Concavity in a coupling for the quantum dimer model on a graph of eight sites and 13 bonds

The bonds ⟨ij⟩ are 1–2, 1–3, 2–3, 2–4, 3–4, 3–5, 3–6, 4–6, 4–7, 4–8, 5–6, 6–8, 7–8. The states are the coverings of all sites by disjoint bonds. Each way of re-pairing two dimers has amplitude −t, and adds v to the energy of the covering that allows it. Bound the lowest eigenvalue E(v) over the whole range given, and at its midpoint the ground-state mean O of dH/dv, which is the number of possible re-pairings.
  (a) t = 3; −4 ≤ v ≤ 0
  (b) t = 3; −3 ≤ v ≤ 1
  (c) t = 3; 2 ≤ v ≤ 8
  (d) t = 1; −5 ≤ v ≤ −1

Bounds are rounded outwards (lower ones down, upper ones up). Percentages come from the rounded numbers as printed.

(a) No off-diagonal element is positive, so by Perron–Frobenius some ground state is nonnegative and has every symmetry. The amplitudes are ψ₁ on [1–2 3–4 5–6 7–8], ψ₂ on [1–2 3–5 4–6 7–8], ψ₃ on [1–2 3–5 4–7 6–8], ψ₄ on [1–3 2–4 5–6 7–8]. On the amplitudes, H acts as
  (Hψ)₁ = 2vψ₁ − 3ψ₂ − 3ψ₄
  (Hψ)₂ = −3ψ₁ + 2vψ₂ − 3ψ₃
  (Hψ)₃ = −3ψ₂ + vψ₃
  (Hψ)₄ = −3ψ₁ + vψ₄

For any positive ψ, the lowest level is a weighted average of the entry-by-entry ratios Hψ/ψ, as the overlap of ψ with that nonnegative ground state shows. So the least ratio is a lower bound (Barta). Barta's bound at the two ends:
  at v = −4, ψ = (27, 27, 10, 10) gives Hψ = (−327, −327, −121, −121) and E ≥ −109/9 ≥ −12.12
  at v = 0, ψ = (55, 55, 34, 34) gives Hψ = (−267, −267, −165, −165) and E ≥ −267/55 ≥ −4.86
A minimum of linear functions is concave, so in between E lies above the chord through these bounds: E ≥ −4.86 + 1.815v.

The trial state (15, 15, 7, 7) gives
  E ≤ [−990 − 990 − 315 − 315 + (450 + 450 + 49 + 49)v]/(225 + 225 + 49 + 49) = (−2610 + 998v)/548,
so −8.490 ≤ E(−2) ≤ −8.4. The midpoint's ground state is a trial state at both ends, so E(midpoint ± s) ≤ E(midpoint) ± sO. Thus (−4.86 + 8.4)/2 ≤ O ≤ (−8.4 + 12.12)/2, or 1.770 ≤ O ≤ 1.860. Numerically (uncertified) E(−2) ≈ −8.405 and O ≈ 1.820, so the range is 4.9% of |O|.

(b) Now
  (Hψ)₁ = 2vψ₁ − 3ψ₂ − 3ψ₄
  (Hψ)₂ = −3ψ₁ + 2vψ₂ − 3ψ₃
  (Hψ)₃ = −3ψ₂ + vψ₃
  (Hψ)₄ = −3ψ₁ + vψ₄

Barta's bound at the two ends:
  at v = −3, ψ = (41, 41, 17, 17) gives Hψ = (−420, −420, −174, −174) and E ≥ −420/41 ≥ −10.25
  at v = 1, ψ = (43, 43, 31, 31) gives Hψ = (−136, −136, −98, −98) and E ≥ −136/43 ≥ −3.17
The chord gives E ≥ −4.94 + 1.77v.

The trial state (15, 15, 8, 8) gives
  E ≤ [−1035 − 1035 − 360 − 360 + (450 + 450 + 64 + 64)v]/(225 + 225 + 64 + 64) = (−2790 + 1028v)/578,
so −6.710 ≤ E(−1) ≤ −6.6. The ends then give (−3.17 + 6.6)/2 ≤ O ≤ (−6.6 + 10.25)/2, or 1.715 ≤ O ≤ 1.825. Numerically E(−1) ≈ −6.606 and O ≈ 1.777, so the range is 6.2% of |O|.

(c) Now
  (Hψ)₁ = 2vψ₁ − 3ψ₂ − 3ψ₄
  (Hψ)₂ = −3ψ₁ + 2vψ₂ − 3ψ₃
  (Hψ)₃ = −3ψ₂ + vψ₃
  (Hψ)₄ = −3ψ₁ + vψ₄

Barta's bound at the two ends:
  at v = 2, ψ = (59, 59, 50, 50) gives Hψ = (−91, −91, −77, −77) and E ≥ −91/59 ≥ −1.55
  at v = 8, ψ = (15, 15, 32, 32) gives Hψ = (99, 99, 211, 211) and E ≥ 211/32 ≥ 6.59
The chord gives E ≥ −4.262 + 1.356v, with its left end kept and its slope rounded down.

The trial state (5, 5, 7, 7) gives
  E ≤ [−180 − 180 − 105 − 105 + (50 + 50 + 49 + 49)v]/(25 + 25 + 49 + 49) = (−570 + 198v)/148,
so 2.518 ≤ E(5) ≤ 2.84. The ends then give (6.59 − 2.84)/3 ≤ O ≤ (2.84 + 1.55)/3, or 1.250 ≤ O ≤ 1.464. Numerically E(5) ≈ 2.838 and O ≈ 1.342, so the range is 16% of |O|.

(d) Now
  (Hψ)₁ = 2vψ₁ − ψ₂ − ψ₄
  (Hψ)₂ = −ψ₁ + 2vψ₂ − ψ₃
  (Hψ)₃ = −ψ₂ + vψ₃
  (Hψ)₄ = −ψ₁ + vψ₄

Barta's bound at the two ends:
  at v = −5, ψ = (43, 43, 7, 7) gives Hψ = (−480, −480, −78, −78) and E ≥ −480/43 ≥ −11.17
  at v = −1, ψ = (41, 41, 17, 17) gives Hψ = (−140, −140, −58, −58) and E ≥ −140/41 ≥ −3.42
The chord gives E ≥ −1.4825 + 1.9375v.

The trial state (13, 13, 3, 3) gives
  E ≤ [−208 − 208 − 39 − 39 + (338 + 338 + 9 + 9)v]/(169 + 169 + 9 + 9) = (−494 + 694v)/356,
so −7.295 ≤ E(−3) ≤ −7.23. The ends then give (−3.42 + 7.23)/2 ≤ O ≤ (−7.23 + 11.17)/2, or 1.905 ≤ O ≤ 1.970. Numerically E(−3) ≈ −7.236 and O ≈ 1.947, so the range is 3.3% of |O|.